Quantum free energy of a three-particle Fermi–Pasta–Ulam chain at T = 1

With ħ and Boltzmann's constant 1, H = (p_x² + p_y² + p_z²)/2 + V on the whole of space, and V = x² − xy + y² − yz + z² + (1/8)x⁴ + (1/8)(x − y)⁴ + (1/8)(y − z)⁴ + (1/8)z⁴. Bound F = −T ln Z, where Z = tr e^(−H/T).

Bounds are rounded outwards (lower ones down, upper ones up), and the gaps between them come from the printed numbers, unless stated otherwise.

Expanded, V = (1/4)x⁴ − (1/2)x³y + (3/4)x²y² − (1/2)xy³ + (1/4)y⁴ − (1/2)y³z + (3/4)y²z² − (1/2)yz³ + (1/4)z⁴ + x² − xy + y² − yz + z².

Take a Gaussian state centred at 0 with covariances [1/2, 3/10, 3/20; 3/10, 13/20, 3/10; 3/20, 3/10, 1/2] in position and [4/3, −1/6, 0; −1/6, 4/3, −1/6; 0, −1/6, 4/3] in momentum. By Wick, ⟨x⁴⟩ = 3/4, ⟨x³y⟩ = 9/20, ⟨x²y²⟩ = 101/200, ⟨xy³⟩ = 117/200, ⟨y⁴⟩ = 507/400, ⟨y³z⟩ = 117/200, ⟨y²z²⟩ = 101/200, ⟨yz³⟩ = 9/20, ⟨z⁴⟩ = 3/4, ⟨x²⟩ = 1/2, ⟨xy⟩ = 3/10, ⟨y²⟩ = 13/20, ⟨yz⟩ = 3/10 and ⟨z²⟩ = 1/2, so ⟨H⟩ = 2 + 3/16 − 9/40 + 303/800 − 117/400 + 507/1600 − 117/400 + 303/800 − 9/40 + 3/16 + 1/2 − 3/10 + 13/20 − 3/10 + 1/2 = 5543/1600. The covariances' product has eigenvalues (n + ½)² = (92 − 35√2)/120, 7/15, (92 + 35√2)/120, and those Bose occupations give the entropy S = Σ[(n + 1)ln(n + 1) − n ln n] ≈ 1.8777. Any state has ⟨H⟩ − TS ≥ F (Gibbs–Bogoliubov), so F ≤ 1.5867.

Oscillator states |n,m,l⟩ of frequencies 2, 2 and 2 have ⟨H⟩ = (3/32)n² + (3/16)nm + (3/32)m² + (3/16)ml + (3/32)l² + (27/16)n + (57/32)m + (27/16)l + 159/64, whose lowest values are 2.484, 4.266, 4.266, 4.359, 6.047, 6.234, 6.234. By Peierls's inequality their Boltzmann factors sum to at most Z, so all those with n, m, l ≤ 9 together give F ≤ 1.9771.

From below, V = (4/3)x² − (4/3)xy + (4/3)y² − (4/3)yz + (4/3)z² − 2/9 + P with P = (1/8)(x² − 2/3)² + (1/8)(x² − 2xy + y² − 2/3)² + (1/8)(y² − 2yz + z² − 2/3)² + (1/8)(z² − 2/3)² ≥ 0. Dropping P lowers every level, and leaves a harmonic well with floor −2/9, Hessian [8/3, −4/3, 0; −4/3, 8/3, −4/3; 0, −4/3, 8/3] and ω² = (8 − 4√2)/3, 8/3, (8 + 4√2)/3. The floor plus Σ T ln(2 sinh(ω/2T)), about −0.222222 − 0.091225 + 0.599156 + 0.940777, gives F ≥ 1.2264.

Another split, picked for its gap in a larger basis, is V = 2x² − 2xy + 2y² − 2yz + 2z² − 2 + P with P = (1/8)(x² − 2)² + (1/8)(x² − 2xy + y² − 2)² + (1/8)(y² − 2yz + z² − 2)² + (1/8)(z² − 2)². Now keep P, and let Π project on the harmonic well's states of few quanta. The levels of ΠHΠ bound F from above. Replacing P by the smaller PΠ(ΠPΠ)⁻¹ΠP (Bazley–Fox) bounds it from below, and changes only finitely many harmonic levels, so the rest sum exactly. Gaps are relative to the estimated mean energy above V's minimum, Δ ≈ 3.43.
quanta | states | F ≥ | F ≤ | gap/Δ | time
1 | 4 | 1.170 | 1.828 | 19% | <0.01 s
2 | 10 | 1.406 | 1.657 | 7.3% | 0.01 s
3 | 20 | 1.505 | 1.600 | 2.8% | 0.01 s
4 | 35 | 1.542 | 1.579 | 1.1% | 0.02 s
6 | 84 | 1.5608 | 1.5663 | 0.16% | 0.08 s
8 | 165 | 1.56345 | 1.56429 | 0.024% | 0.2 s
11 | 364 | 1.563862 | 1.563913 | 0.0015% | 1 s
14 | 680 | 1.5638852 | 1.5638884 | 9.3×10⁻⁵% | 4 s
With 20 states the first levels lie in [2.308, 2.314], [3.245, 3.253], [4.07, 4.09], [4.21, 4.26], [4.66, 4.68], [5.12, 5.14], [5.21, 5.28]. With the first split, 84 states would leave an unrounded gap of 0.32% of Δ. That split's harmonic bound beats the first row's lower bound.

These are the bounds on F over a range of temperatures, with each simple method's parameters chosen anew.
T | harmonic: F ≥ | 680 states | Gaussian: F ≤ | Peierls: F ≤
2 | −1.871 | [−1.160, −1.155] | −1.075 | −0.320
1 | 1.226 | [1.563, 1.564] | 1.587 | 1.978
1/2 | 1.997 | [2.209, 2.210] | 2.221 | 2.435
1/4 | 2.120 | [2.303, 2.304] | 2.313 | 2.473